Frustrating spins 1/2 on a vertex-sharing pair of tetrahedra

All 7 sites have spin s = 1/2. H = Σ J Sᵢ·Sⱼ over 12 bonds:
J = 2 on 1–4, 2–4, 3–4, 4–5, 4–6
J = 1 on 5–7, 6–7
J = x on 1–2, 1–3, 2–3, 4–7, 5–6
As x rises from 0, bound the first point x* at which the ground state's total spin changes.

Bounds are rounded outwards (lower ones down, upper ones up), and the intercepts and slopes of the states' lines are rounded up. Percentages come from the printed bounds.

Write H = A + xB. For x ≤ 0, Lieb–Mattis applies to the sublattices {1,2,3,5,6} and {4,7}, of spins 5×1/2 = 5/2 and 2×1/2 = 1, so S = 3/2. Let E be the lowest energy with S = 3/2, and F that of the other 3 sectors. Certified diagonalization (<0.1 s) gives, at x = 0:
S | multiplets | energy ≥ | slope ⟨B⟩ ≤
1/2 | 14 | −3.425 | −0.266
3/2 | 14 | −4.369 | 1.217
5/2 | 6 | −3.045 | 0.877
7/2 | 1 | 2.999 | 1.251

Split B into solvable pieces, with S(…) summing spins:
  0.5 S(1,2,3)² ≥ 0.5×(1/2)×(3/2) = 0.375
  S₄·S₇ ≥ −(1/2)×(1/2 + 1) = −0.75
  S₅·S₆ ≥ −(1/2)×(1/2 + 1) = −0.75
Subtract the squares' s(s+1) terms, 1.5×0.75 = 1.125. So B ≥ 0.375 − 0.75 − 0.75 − 1.125 = −2.25. By Weyl, F ≥ −3.425 − 2.25x while E's state at x = 0 gives E ≤ −4.368 + 1.217x, so x* ≥ 0.943/3.467 ≥ 0.271.

E and F are concave, so they lie above their chords and below their states' lines ⟨A⟩ + x⟨B⟩. The spin holds while one of E's lines is under F's chords, and has changed once one of F's lines is under E's chords. A coarse scan first finds the spin changed at x = 1, so start there.
x = 1: E ≥ −3.164 with line −4.353 + 1.191x, and F ≥ −3.698 (S = 1/2) with line −3.414 − 0.282x.
  −4.353 + 1.191x minus F's chord is −0.928 at 0 and 0.536 at 1, so x* ≥ 1×0.928/1.464 ≥ 0.6338.
  −3.414 − 0.282x minus E's chord is 0.955 at 0 and −0.532 at 1, so x* ≤ 1×0.955/1.487 ≤ 0.6423.
x = 0.64: E ≥ −3.594 with line −4.3635 + 1.2026x, and F ≥ −3.5973 (S = 1/2) with line −3.4212 − 0.275x.
  −4.3635 + 1.2026x minus F's chord is −0.9385 at 0 and 0.003464 at 0.64, so x* ≥ 0.64×0.9385/0.941964 ≥ 0.6376.
  −3.4212 − 0.275x minus E's chord is 0.9478 at 0 and −0.0032 at 0.64, so x* ≤ 0.64×0.9478/0.951 ≤ 0.6379.

So 0.6376 ≤ x* ≤ 0.6379. The width is 0.047% of the lower end, and Weyl's bound reached 43% of that end. To first order in x, S = 1/2 would cross at (−3.425 + 4.369)/(1.217 + 0.266) ≈ 0.637. Classical spins start to cant near 0.667. Further diagonalization finds a ground state with S = 1/2 at x = 0.64, 1, 1.5, 2, 3, 5 and 10.